Heat-bath dynamics of sequences of 4 letters with forbidden neighbours

Each site of an infinite chain holds one of a, b, c, d. There may be no string bb, cc, da, dc or dd. All allowed configurations have equal weight. At rate 1 each site is redrawn given all the others. Bound the generator's gap Δ in equilibrium.

All bounds are rounded outwards (lower ones down, upper ones up). The percentage width comes from the printed bounds, as does the percentage after “at least”, which is rounded down.

Minus the generator is H = Σhᵢ, with projectors hᵢ = 1 − (conditional average over site i). In each context, with a dot for that site, the odds of a:b:c:d are
1:1:1:0 in a·a a·d
1:0:1:1 in a·b b·b
1:1:0:0 in a·c c·a c·c c·d
1:0:1:0 in b·a b·d
1:0:0:1 in c·b
Elsewhere its value is forced.
The moves connect all fillings of 3 or more sites, so only constants are invariant.

H² is H plus anticommutators, and only nearby ones can be negative. They obey {hᵢ,hⱼ} ≥ −c(hᵢ + hⱼ), with c the largest canonical correlation below 1 between the two sites, given the rest. The leading cases, one for each nonzero value:
context | joint weights | c²
a··a | [[1,1,1,0], [1,0,1,0], [1,1,0,0], [0,1,0,0]] | 36x² − 17x + 1 = 0, x = (17 + √145)/72
a··b | [[1,0,1,1], [1,0,1,1], [1,0,0,1], [0,0,0,0]] | 1/9
a··c | [[1,1,0,0], [1,0,0,0], [1,1,0,0], [0,1,0,0]] | 1/3
b··a | [[1,1,1,0], [0,0,0,0], [1,1,0,0], [0,1,0,0]] | (9x − 1)(4x − 1) = 0, x = 1/4
b··b | [[1,0,1,1], [0,0,0,0], [1,0,0,1], [0,0,0,0]] | 1/6
c··a | [[1,1,1,0], [1,0,1,0], [0,0,0,0], [0,1,0,0]] | 1/2
So c ≤ 0.708: H² ≥ (1 − 2c)H has coefficient −0.416 and fails.

The transfer matrix on a, b, c, d is [[1,1,1,1], [1,0,1,1], [1,1,0,1], [0,1,0,0]]. From (x + 1)x(x² − 2x − 2) = 0 its top eigenvalue is 1 + √3, with left vector (1, 1, 0.7321, 1) and right (1, 0.7321, 0.7321, 0.2679). Unrounded, these give P(aa) = 0.14434, P(ab) = 0.10566, P(ac) = 0.10566, P(ad) = 0.03868, P(ba) = 0.14434, P(bc) = 0.10566, P(bd) = 0.03868, P(ca) = 0.10566, P(cb) = 0.07735, P(cd) = 0.02831, P(db) = 0.10566.

Upper bounds. A test function Σₓe^(ikx)uₓ gives Δ ≤ f/S, its Dirichlet form over its variance, per site. Below, [w] is 1 where the string w occurs and 0 elsewhere. For u = [b] − [d] at k = π, f sums probability × rate × |change|² over one direction of each move that contributes: a(b→a)a 0.0528 × 1/3 × 1; a(b→a)c 0.0387 × 1/2 × 1; a(b→a)d 0.0142 × 1/3 × 1; a(c→b)a 0.0528 × 1/3 × 1; a(c→b)d 0.0142 × 1/3 × 1; a(d→a) 0.0387 × 1/3 × 1; a(d→c) 0.0387 × 1/3 × 1; b(d→a) 0.0387 × 1/3 × 1; b(d→c) 0.0387 × 1/3 × 1; c(b→a) 0.0774 × 1/2 × 1; c(d→a) 0.0283 × 1/2 × 1. S is the Fourier sum of the covariances at all distances, and both come from unrounded values. The best few distinct bounds from each length of string, with k the best multiple of π/2 or π/3 for each u:
u | mean | covariance at distance 0, 1, … | k | S | f | Δ ≤
[b] | 0.289 | 0.205, −0.0833, 0.0327 | π | 0.4777 | 0.1027 | 0.215
[a] − [b] | 0.106 | 0.672, −0.117, 0.0417 | π | 1.036 | 0.4652 | 0.450
[b] − [c] | 0.0774 | 0.494, −0.189, 0.0714 | π | 1.10 | 0.277 | 0.252
[b] − [d] | 0.183 | 0.361, −0.178, 0.0684 | π | 0.936 | 0.168 | 0.180
[ba] | 0.144 | 0.124, −0.0208, −0.00150 | π | 0.1611 | 0.1138 | 0.707
[db] | 0.106 | 0.0945, −0.0112, 0.00299 | π | 0.125 | 0.0657 | 0.526
Optimizing u on 2, 3, 4, 5 sites (7, 19, 52, 142 parameters, 0.09 s) gives Δ ≤ 0.161, 0.1521, 0.1515, 0.1515 at k = π.

Lower bounds. Let εₘ be the least nonzero level of m consecutive terms with the worst fixed boundary. Terms more than 1 apart commute, so their products are ≥ 0, and ‖h‖ ≤ 1. Squaring the block and adding its translates, as Knabe did, then gives Δ ≥ (mεₘ − 1)/(m − 1), which no length below makes positive. Gosset and Mozgunov's weights j(m + 1 − j) on the terms give (35/32)(ε₅ − 1/7) at m = 5. A semidefinite program also finds a γ for which H² − γH splits into positive m-term pieces and positive distant products, so Δ ≥ γ.
m | largest matrix | εₘ ≥ | that boundary | Gosset–Mozgunov | unknowns in the program | γ | seconds
2 | 8 | 0.2928 | c…a | none | 19 | fails (≈ −0.085) | 0.04
3 | 22 | 0.2092 | c…a | none | 205 | 0.129 | 0.1
4 | 60 | 0.1944 | c…a | none | 1720 | 0.1501 | 2
5 | 164 | 0.1807 | c…a | 0.0413 | – | not run | 0.1

So 0.1501 ≤ Δ ≤ 0.1515, a width of 0.92% of the upper bound. The level ε₅ exceeds Δ by at least 19%.